One electron on the bare nuclei of C₅H₅NO₂ (SMILES O=C(O)c1ccc[nH]1)

The 13 nuclei of C₅H₅NO₂ are fixed by this idealized Z-matrix, in bohr and degrees:
O1
C2 O1 2.3
O3 C2 2.55 O1 121
C4 C2 2.7 O1 128 O3 180
C5 C4 2.6 C2 129 O1 0
C6 C5 2.7 C4 108 C2 180
C7 C6 2.6 C5 107 C4 0
N8 C7 2.6 C6 108 C5 0
H9 O3 1.85 C2 102 O1 0
H10 C5 2.05 C4 125 C2 0
H11 C6 2.05 C5 127 C4 180
H12 C7 2.05 C6 131 C5 180
H13 N8 1.9 C4 124 C2 0
One nonrelativistic electron in ℝ³ has H = −½Δ − Σ Zᵢ/rᵢ in atomic units. We enclose the deepest levels of this ion, C₅H₅NO₂⁵⁷⁺.

Bounds are rounded outwards (lower ones down, upper ones up). Percentages come from the printed numbers.

Near a nucleus Z, the other 12 attract by Φ + U₁ + U₂ + …, where the multipole Uₗ has the angular mean square (Mₗrˡ)²/(2l+1), so M₁ is the field. Its 1s level should be near e = −Z²/2 − Φ. Distances are shown rounded, but all sums use them unrounded.
O1: Φ = 6/2.3 + 8/4.22 + 6/4.50 + 6/5.76 + 6/8.31 + 6/8.76 + 7/6.85 + 1/4.12 + 1/5.63 + 1/10.0 + 1/10.7 + 1/7.52 ≈ 10.056, so e ≈ −42.056. The fields, 1.1 from C2, 0.45 from O3, 0.30 from C4, 0.18 from C5 and 8 more, combine to M₁ = 2.24; M₂ = 0.633 and M₃ = 0.228.
C2: Φ = 8/2.3 + 8/2.55 + 6/2.7 + 6/4.78 + 6/6.94 + 6/6.85 + 7/4.69 + 1/3.45 + 1/5.49 + 1/8.86 + 1/8.66 + 1/5.22 ≈ 14.219, so e ≈ −32.219. The fields, 1.5 from O1, 1.2 from O3, 0.82 from C4, 0.32 from N8 and 8 more, combine to M₁ = 0.232; M₂ = 0.869 and M₃ = 0.468.
O3: Φ = 8/4.22 + 6/2.55 + 6/4.33 + 6/6.85 + 6/8.50 + 6/7.64 + 7/5.07 + 1/1.85 + 1/7.91 + 1/10.5 + 1/9.06 + 1/4.62 ≈ 10.471, so e ≈ −42.471. The fields, 0.92 from C2, 0.45 from O1, 0.32 from C4, 0.29 from H9 and 8 more, combine to M₁ = 1.88; M₂ = 0.475 and M₃ = 0.185.
C4: Φ = 8/4.50 + 6/2.7 + 8/4.33 + 6/2.6 + 6/4.29 + 6/4.26 + 7/2.61 + 1/5.83 + 1/4.13 + 1/6.27 + 1/6.19 + 1/3.997 ≈ 14.629, so e ≈ −32.629. The fields, 1.0 from N8, 0.89 from C5, 0.82 from C2, 0.43 from O3 and 8 more, combine to M₁ = 0.394; M₂ = 0.754 and M₃ = 0.290.
C5: Φ = 8/5.76 + 6/4.78 + 8/6.85 + 6/2.6 + 6/2.7 + 6/4.26 + 7/4.19 + 1/8.19 + 1/2.05 + 1/4.26 + 1/6.28 + 1/6.02 ≈ 12.589, so e ≈ −30.589. The fields, 0.89 from C4, 0.82 from C6, 0.40 from N8, 0.33 from C7 and 8 more, combine to M₁ = 1.73; M₂ = 0.544 and M₃ = 0.229.
C6: Φ = 8/8.31 + 6/6.94 + 8/8.50 + 6/4.29 + 6/2.7 + 6/2.6 + 7/4.21 + 1/10.1 + 1/4.26 + 1/2.05 + 1/4.24 + 1/6.04 ≈ 11.586, so e ≈ −29.586. The fields, 0.89 from C7, 0.82 from C5, 0.40 from N8, 0.33 from C4 and 8 more, combine to M₁ = 1.85; M₂ = 0.509 and M₃ = 0.226.
C7: Φ = 8/8.76 + 6/6.85 + 8/7.64 + 2×6/4.26 + 6/2.6 + 7/2.6 + 1/9.43 + 1/6.25 + 1/4.15 + 1/2.05 + 1/4.03 ≈ 11.895, so e ≈ −29.895. The fields, 1.0 from N8, 0.89 from C6, 0.33 from C5, 0.33 from C4 and 8 more, combine to M₁ = 1.92; M₂ = 0.551 and M₃ = 0.263.
N8: Φ = 8/6.85 + 6/4.69 + 8/5.07 + 6/2.61 + 6/4.19 + 6/4.21 + 6/2.6 + 1/6.89 + 1/6.17 + 1/6.19 + 1/4.06 + 1/1.9 ≈ 12.731, so e ≈ −37.231. The fields, 0.89 from C7, 0.88 from C4, 0.34 from C5, 0.34 from C6 and 8 more, combine to M₁ = 1.54; M₂ = 0.584 and M₃ = 0.249.

Cutting space into disjoint balls and their exterior, with Neumann conditions, lowers every level. For a nucleus alone in a ball of radius d, the slopes of hydrogen's regular s and p solutions at Zd give floors, in units of Z²: O (d = 0.7) has its first two levels above −0.503×64 and −0.181×64; N (d = 0.8) has its first two levels above −0.503×49 and −0.181×49; C (d = 0.8) has its first two levels above −0.509×36 and −0.193×36; H (d = 0.5) has no level under −3.056. In C2's ball the others attract by at most Σ Z/(distance − 0.8) ≈ 8/1.5 + 8/1.75 + 6/1.9 + 6/3.98 + 6/6.14 + 6/6.05 + 7/3.89 + 1/2.65 + 1/4.69 + 1/8.06 + 1/7.86 + 1/4.42, which rounds up to 19.5. The exterior's potential is harmonic, so it is lowest on some ball's surface. For each ball, here are that attraction, the floors under its first two levels, and the floor under the potential on its surface.
ball | others | first | second | surface
O1 | 12.4 | −44.6 | −24.0 | −23.9
C2, C4 | 19.5 | −37.9 | −26.5 | −27.0
O3 | 12.9 | −45.1 | −24.5 | −24.4
C5 | 16.4 | −34.8 | −23.4 | −23.9
C6 | 15.1 | −33.5 | −22.1 | −22.6
C7 | 15.6 | −34.0 | −22.6 | −23.1
N8 | 16.7 | −41.4 | −25.6 | −25.5
H13 (the worst H) | 15.7 | −18.8 | – | −17.7
So at most 8 levels lie under ρ = −27, set by C2's surface, and the ground energy is at least −45.1, against −1682 for the united atom.

With that count, Temple's lower bound lies about σ²/(−27 − e) under the energy of a trial function with variance σ². A plain 1s has σ² ≈ M₁²/Z² + 9M₂²/2Z⁴ + 45M₃²/Z⁶. The factor 1 + Σ Uₗ(1/(lZ²) + r/((l+1)Z)), over l ≤ L, cancels those multipoles and gains about 9M₁²/4Z⁴ + 15M₂²/2Z⁶ + 525M₃²/8Z⁸.
O1: σ² ≈ 2.24²/64 + 0.633²/910 + 0.228²/5825 ≈ 0.079, and with every remainder bounded it is at most 0.079, costing 0.079/15.1 = 0.0052. Polarizing gains 0.0028 + 1.1×10⁻⁵ + 2.0×10⁻⁷, and leaves σ² ≤ 0.00072, 7.5×10⁻⁵, 6.1×10⁻⁵ for L = 1, 2, 3.
C2: σ² ≈ 0.232²/36 + 0.869²/288 + 0.468²/1037 ≈ 0.0043, and with every remainder bounded it is at most 0.0046, costing 0.0046/5.22 = 0.00088. Polarizing gains 9.3×10⁻⁵ + 0.00012 + 8.6×10⁻⁶, and leaves σ² ≤ 0.0030, 0.00028, 3.0×10⁻⁵ for L = 1, 2, 3.
O3: σ² ≈ 1.88²/64 + 0.475²/910 + 0.185²/5825 ≈ 0.055, and with every remainder bounded it is at most 0.056, costing 0.056/15.5 = 0.0036. Polarizing gains 0.0019 + 6.5×10⁻⁶ + 1.3×10⁻⁷, and leaves σ² ≤ 0.00039, 3.9×10⁻⁵, 3.1×10⁻⁵ for L = 1, 2, 3.
C4: σ² ≈ 0.394²/36 + 0.754²/288 + 0.290²/1037 ≈ 0.0064, and with every remainder bounded it is at most 0.0065, costing 0.0065/5.63 = 0.0012. Polarizing gains 0.00027 + 9.1×10⁻⁵ + 3.3×10⁻⁶, and leaves σ² ≤ 0.0022, 0.00011, 1.3×10⁻⁵ for L = 1, 2, 3.
C5: σ² ≈ 1.73²/36 + 0.544²/288 + 0.229²/1037 ≈ 0.084, and with every remainder bounded it is at most 0.085, costing 0.085/3.59 = 0.024. Polarizing gains 0.0052 + 4.8×10⁻⁵ + 2.0×10⁻⁶, and leaves σ² ≤ 0.0017, 0.00031, 0.00024 for L = 1, 2, 3.
C6: σ² ≈ 1.85²/36 + 0.509²/288 + 0.226²/1037 ≈ 0.096, and with every remainder bounded it is at most 0.096, costing 0.096/2.59 = 0.037. Polarizing gains 0.0059 + 4.2×10⁻⁵ + 2.0×10⁻⁶, and leaves σ² ≤ 0.0017, 0.00036, 0.00030 for L = 1, 2, 3.
C7: σ² ≈ 1.92²/36 + 0.551²/288 + 0.263²/1037 ≈ 0.10, and with every remainder bounded it is at most 0.11, costing 0.11/2.90 = 0.038. Polarizing gains 0.0064 + 4.9×10⁻⁵ + 2.7×10⁻⁶, and leaves σ² ≤ 0.0020, 0.00044, 0.00036 for L = 1, 2, 3.
N8: σ² ≈ 1.54²/49 + 0.584²/534 + 0.249²/2614 ≈ 0.049, and with every remainder bounded it is at most 0.050, costing 0.050/10.2 = 0.0049. Polarizing gains 0.0022 + 2.2×10⁻⁵ + 7.1×10⁻⁷, and leaves σ² ≤ 0.00081, 7.2×10⁻⁵, 4.4×10⁻⁵ for L = 1, 2, 3.

Lehmann's method treats the 8 functions together: if (H−λ)(H−ρ) is negative on the span of m of them, m levels lie between λ and ρ. Terms between sites are bounded by Cauchy–Schwarz. This and Ritz's upper bounds take 1.4 s of interval arithmetic. The table has each level's enclosure without polarization, its widths before rounding as L grows, and the best enclosure.
level | near | L=0 | widths at L=1, 2, 3 | best | width/Φ
1 | O3 | [−42.4747, −42.4710] | 2×10⁻⁵, 2×10⁻⁶, 2×10⁻⁶ | [−42.472976, −42.472973] | 3×10⁻⁵%
2 | O1 | [−42.0614, −42.0561] | 5×10⁻⁵, 4×10⁻⁶, 4×10⁻⁶ | [−42.058887, −42.058882] | 5×10⁻⁵%
3 | N8 | [−37.2354, −37.2305] | 8×10⁻⁵, 7×10⁻⁶, 4×10⁻⁶ | [−37.232767, −37.232762] | 4×10⁻⁵%
4 | C4 | [−32.6305, −32.6292] | 0.0004, 2×10⁻⁵, 4×10⁻⁶ | [−32.629612, −32.629608] | 3×10⁻⁵%
5 | C2 | [−32.21967, −32.21880] | 0.0006, 6×10⁻⁵, 8×10⁻⁶ | [−32.219032, −32.219023] | 6×10⁻⁵%
6 | C5 | [−30.613, −30.588] | 0.0005, 8×10⁻⁵, 6×10⁻⁵ | [−30.59421, −30.59413] | 0.0006%
7 | C7 | [−29.932, −29.895] | 0.0007, 0.0001, 0.0001 | [−29.9021, −29.9019] | 0.002%
8 | C6 | [−29.623, −29.585] | 0.0006, 0.0001, 0.0001 | [−29.5917, −29.5915] | 0.002%

The O levels spread over at least 0.414, from O3 up to O1. The C levels spread over at least 3.03, from C4 up to C6. To more digits C7's e is in [−29.8954901, −29.8954900], so level 7 lies between 0.00640 and 0.00661 below it. The balls' −45.1 was 6.2% too low.